A quantum dot of 19 unit cubes in three layers

Layer 1:
· · · · ·
· A B C ·
D E F G ·

Layer 2:
· H · · ·
· I J K L
M N O P ·

Layer 3:
· · · · ·
· · Q R ·
· S · · ·

Layers are stacked along z, with x to the right and y up the page. Bound the lowest eigenvalue λ of the continuum −∇² in the union of A to S, with ψ = 0 on its surface. Is the seven-point finite-difference eigenvalue a bound here?

Bounds are rounded outwards (lower ones down, upper ones up). Gaps come from the printed bounds.

Enlarging the dot lowers λ, so the enclosing 5×3×3 box gives λ ≥ π²(1/25 + 1/9 + 1/9) ≥ 2.588. The ball of the same volume 19, with a radius just under 1.6554, lies lower too (Faber–Krahn), so λ ≥ π²/1.6554² ≥ 3.601. Along a wall-to-wall chord of length ℓ, the kinetic energy is at least π²/ℓ² per unit probability. Summed over the axis-parallel chords through a point, 1/ℓ² is 1/16 + 1/9 + 1/9 = 41/144 in N; 1/16 + 1/9 + 1/4 = 61/144 in E, I, J and K; 1/9 + 1/9 + 1/4 = 17/36 in B and C; 1/16 + 1/4 + 1/4 = 9/16 in F, G, O and P; 1/9 + 1/4 + 1/4 = 11/18 in A; 1/16 + 1/4 + 1 = 21/16 in D and M; and no less in H, L, Q, R and S. So λ ≥ 41π²/144 ≥ 2.810.

A plane section, which costs at least its own lowest level (certified separately), can replace two of the chords. Each cube then pays for its section and for the chord normal to it.

normal | sections and their lower bounds | a cheapest cube | λ ≥
x | AEHINS 4.47; BFJOQ, CGKPR 4.69; DM 12.33; L 19.73 | E: 4.47 + π²/16 | 5.08
y | ABCIJKLQR 2.57; DEFGMNOPS 2.88; H 19.73 | I: 2.57 + π²/9 | 3.66
z | HIJKLMNOP 3.35; ABCDEFG 3.49; QR 12.33; S 19.73 | J: 3.35 + π²/9 | 4.44

The inscribed 3×2×2 box ABCEFGIJKNOP gives λ ≤ 11π²/18 ≤ 6.032. A better trial state mixes the normalized ground states of four boxes, each extended by zero: u₁ on ABCEFGIJKNOP (3×2×2, level 6.032), u₂ on DEFGMNOP (4×1×2, level 12.96), u₃ on BCJKQR (2×1×3, level 13.44) and u₄ on HIN (1×3×1, level 20.84). Where they overlap, (∫uᵢuⱼ, ∫∇uᵢ·∇uⱼ) is (0.534, 2.97) for u₁u₂; (0.394, 1.84) for u₁u₃; (0.174, 0.812) for u₁u₄; (0.124, 0.521) for u₂u₄. These are rounded to the safe side, and ψ = 50u₁ + 2u₂ + 3u₃ + u₄ has ∫ψ² ≥ 2756.896 and ∫|∇ψ|² ≤ 16502.924, so λ ≤ 5.987.

Hersch's method gives each shared face its own number p, and adds p∫ψ² over that face to the energy on one side and −p∫ψ² on the other, which changes nothing in total. Each cube then separates into intervals with these Robin coefficients at their ends (∞ at walls), and λ is at least the lowest cube's level. The table gives each interval's two coefficients and its ground state, with rounded constants and coordinates measured within the cube, and adds up the exact levels, each rounded down.

cube | x ends: ground state | y | z | level ≥
A | (∞, −0.3): sin(1.35x) | (−0.2, ∞): sin(1.43(1−y)) | (∞, −0.4): sin(1.26z) | 1.82 + 2.05 + 1.59 = 5.46
B | (0.3, 0.5): cos(0.861x − 0.34) | (0, ∞): cos(πy/2) | (∞, −0.1): sin(1.50z) | 0.74 + 2.46 + 2.26 = 5.46
C | (−0.5, ∞): sin(1.17(1−x)) | (0, ∞): cos(πy/2) | (∞, −0.3): sin(1.35z) | 1.35 + 2.46 + 1.82 = 5.63
D | (∞, −2.5): sinh(2.46x) | (∞, ∞): sin(πy) | (∞, −0.3): sin(1.35z) | −6.08 + 9.86 + 1.82 = 5.60
E | (2.5, −0.5): sin(0.667x + 0.26) | (∞, 0.2): sin(1.69y) | (∞, −0.1): sin(1.50z) | 0.44 + 2.85 + 2.26 = 5.55
F | (0.5, 0.6): cos(1.00x − 0.46) | (∞, 0): sin(πy/2) | (∞, −0.2): sin(1.43z) | 1.00 + 2.46 + 2.05 = 5.51
G | (−0.6, ∞): sin(1.05(1−x)) | (∞, 0): sin(πy/2) | (∞, −0.2): sin(1.43z) | 1.10 + 2.46 + 2.05 = 5.61
H | (∞, ∞): sin(πx) | (−3.7, ∞): sinh(3.70(1−y)) | (∞, ∞): sin(πz) | 9.86 − 13.66 + 9.86 = 6.06
I | (∞, −0.5): sin(1.17x) | (−0.3, 3.7): sin(1.02(1−y) + 0.27) | (0.4, ∞): sin(1.79(1−z)) | 1.35 + 1.03 + 3.20 = 5.58
J | (0.5, 0.5): cos(0.960x − 0.48) | (0.3, ∞): sin(1.74(1−y)) | (0.1, 2.8): sin(1.24(1−z) + 0.42) | 0.92 + 3.03 + 1.52 = 5.47
K | (−0.5, 3.7): sin(0.799(1−x) + 0.21) | (0.4, ∞): sin(1.79(1−y)) | (0.3, 2.3): sin(1.29(1−z) + 0.51) | 0.63 + 3.20 + 1.66 = 5.49
L | (−3.7, ∞): sinh(3.70(1−x)) | (∞, ∞): sin(πy) | (∞, ∞): sin(πz) | −13.66 + 9.86 + 9.86 = 6.06
M | (∞, −2.7): sinh(2.67x) | (∞, ∞): sin(πy) | (0.3, ∞): sin(1.74(1−z)) | −7.16 + 9.86 + 3.03 = 5.73
N | (2.7, −0.3): sin(0.927x + 0.33) | (∞, 0.3): sin(1.74y) | (0.1, 3.7): sin(1.31(1−z) + 0.34) | 0.85 + 3.03 + 1.70 = 5.58
O | (0.3, 0.6): cos(0.905x − 0.32) | (∞, −0.3): sin(1.35y) | (0.2, ∞): sin(1.69(1−z)) | 0.81 + 1.82 + 2.85 = 5.48
P | (−0.6, ∞): sin(1.05(1−x)) | (∞, −0.4): sin(1.26y) | (0.2, ∞): sin(1.69(1−z)) | 1.10 + 1.59 + 2.85 = 5.54
Q | (∞, 0.7): sin(1.92x) | (∞, ∞): sin(πy) | (−2.8, ∞): sinh(2.78(1−z)) | 3.68 + 9.86 − 7.72 = 5.82
R | (−0.7, ∞): sin(0.921(1−x)) | (∞, ∞): sin(πy) | (−2.3, ∞): sinh(2.25(1−z)) | 0.84 + 9.86 − 5.06 = 5.64
S | (∞, ∞): sin(πx) | (∞, ∞): sin(πy) | (−3.7, ∞): sinh(3.70(1−z)) | 9.86 + 9.86 − 13.66 = 6.06

Hence λ ≥ 5.46, set by A and B, which beats the planes' 5.08. Subdividing tightens this. Each row below uses the optimal p on its grid for the lower bound, and Rayleigh–Ritz with piecewise triquadratic functions for the upper one. Graded parts grow as 1:3:5 from both ends.

parts per side | numbers p | functions | lower | upper | gap/upper | time
1 | 29 | 63 | 5.53 | 5.84 | 5.3% | 10 ms
2 equal | 344 | 815 | 5.61 | 5.77 | 2.8% | 70 ms
4 equal | 3200 | 8031 | 5.673 | 5.747 | 1.3% | 0.7 s
4 graded | 3200 | 8031 | 5.694 | 5.742 | 0.84% | 0.7 s
6 graded | 11304 | 28943 | 5.714 | 5.739 | 0.44% | 13 s

On a box, the seven-point Laplacian always underestimates λ. On this region it gives, in floating point:

spacing | inner points | eigenvalue | verdict
1/2 | 63 | 5.643 | too low
1/3 | 296 | 5.734 | inside the enclosure
1/4 | 815 | 5.755 | too high
1/6 | 3167 | 5.760 | too high
1/8 | 8031 | 5.757 | too high

It errs on both sides, so it is no bound of either kind.